Bounds on the charge gap of a C₁₂H₁₂ non-Kekulé diradical with one pentagon in the Hubbard model

The molecule is C₁₂H₁₂, with the SMILES [CH2]C(=C)C1=C(C([CH2])=C)C(=C)C=C1. Its 12 carbons, numbered in that order, have one π orbital each, and the 12 bonds are 1–2–3, 4–5–6–7, 9–10, 11–12, 2–4, 4–12, 5–9, 6–8 and 9–11. The Hamiltonian is H = −t Σ hᵢⱼ + U Σ nᵢ↑nᵢ↓, where hᵢⱼ = Σσ (c†ᵢσ cⱼσ + h.c.) hops along a bond. Here t = 1 and U = 4, so energies are in units of t.

E(N) is the lowest energy of this finite lattice model with N π electrons and any spin. We bound Δ = E(13) + E(11) − 2E(12), the model's ionization energy less its electron affinity.

Bounds are rounded outwards (lower ones down, upper ones up). Differences and percentages come from the printed numbers.

The Hückel levels are −2.3948, −1.6958, −1.5126, −0.8727, −0.4733, 0 (twice), 0.2296, 1.0733, 1.4953, 1.9037 and 2.2474, so 12 free electrons leave an open shell, with two in the two orbitals at 0.

energy | N = 11 | N = 12 | N = 13 | second difference
free electrons | −13.8984 | −13.8984 | −13.8984 | 0.0000
least interaction energy | 0 | 0 | 4 | 4
best determinant found (upper bounds) | −6.295 | −5.195 | −2.471 | 1.624
Lanczos vector (upper bounds) | −7.592 | −6.407 | −3.811 | 1.411

The Lanczos vectors have spins 3/2, 0 and 3/2. To prove Δ > 0, lower bounds on E(11) and E(13) must add up to more than 2×(−6.407) = −12.814. For each N we minimize ⟨H⟩ over moments for which ⟨A†B⟩ is a positive semidefinite matrix and ⟨A†(Σnᵢ − N)⟩ = 0, averaging over the four permutations of the atoms that preserve H, and verify the dual solution in interval arithmetic. For N = 11 and 13 every multiplet has a member with total Sᶻ = ½, so that is fixed too. Rung 0 draws A and B from 1, cᵢσ, nᵢ, nᵢ↑nᵢ↓, cᵢ↑cᵢ↓ and the spins Sᵢ, and each later rung adds a family, all together with adjoints, spin-rotated images and i ↔ j.

rung | added | most moments | seconds | E(11) ≥ | E(12) ≥ | E(13) ≥ | Δ ≥ | Δ ≤
0 | – | 635 | 1.4 | −13.819 | −13.762 | −9.796 | −10.801 | 16.121
1 | nᵢ↓cᵢ↑ on the 12 atoms | 913 | 2.3 | −9.031 | −7.709 | −5.103 | −1.320 | 4.015
2 | Sᶻᵢcⱼ↑ + S⁻ᵢcⱼ↓ on the 12 bonds | 1956 | 12 | −8.289 | −6.949 | −4.415 | 0.110 | 2.495
3 | c†ᵢσ cⱼσ′ and cᵢσ cⱼσ′ on the 12 bonds | 3341 | 50 | −8.221 | −6.856 | −4.355 | 0.238 | 2.309

Rung 2 is the first to prove Δ > 0. By the last, 12 electrons are favoured over both 11 and 13 for every chemical potential between −6.407 + 8.221 = 1.814 and −4.355 + 6.407 = 2.052. The last brackets on the three energies are 0.629, 0.449 and 0.544 wide, which makes that on Δ 2.071 wide, or 147% of the trial states' |Δ|.

Rung 2 gives these bounds when it is told less about the sector.

rung 2 with | E(11) ≥ | E(12) ≥ | E(13) ≥ | Δ ≥ | Δ ≤
no condition on Sᶻ | −8.308 | −6.949 | −4.434 | 0.072 | 2.495
only ⟨Σnᵢ⟩ = N | −8.309 | −6.949 | −4.434 | 0.071 | 2.495

These are some of the last rung's uncertified moments, with the symmetry-averaged trial states' in brackets.

moment | N = 11 | N = 12 | N = 13
⟨n₁⟩ | 0.939 (0.964) | 0.998 (1.000) | 1.047 (1.026)
⟨n₂⟩ | 0.905 (0.937) | 0.996 (0.999) | 1.074 (1.040)
⟨n₄⟩ | 0.889 (0.837) | 1.006 (1.004) | 1.136 (1.172)
⟨n₅⟩ | 0.883 (0.823) | 1.011 (1.012) | 1.137 (1.173)
⟨n₆⟩ | 0.903 (0.922) | 0.997 (1.001) | 1.077 (1.040)
⟨n₇⟩ | 0.941 (0.957) | 0.998 (1.001) | 1.046 (1.026)
⟨n₉⟩ | 0.904 (0.912) | 0.993 (0.986) | 1.110 (1.133)
Σ⟨nᵢ↑nᵢ↓⟩ | 0.744 (0.855) | 1.042 (1.094) | 1.766 (1.872)

For other values of U rung 2 gives:

U | E(11) | E(12) | E(13) | Δ ≥ | trial Δ | Δ ≤
1 | [−11.788, −11.611] | [−11.487, −11.357] | [−10.864, −10.681] | 0.062 | 0.422 | 0.682
2 | [−10.261, −9.828] | [−9.590, −9.292] | [−8.407, −8.073] | −0.084 | 0.683 | 1.279
8 | [−6.331, −5.414] | [−4.222, −3.675] | [1.610, 2.435] | 2.629 | 4.371 | 5.465
16 | [−4.897, −3.961] | [−2.249, −1.914] | [11.083, 11.952] | 10.014 | 11.819 | 12.489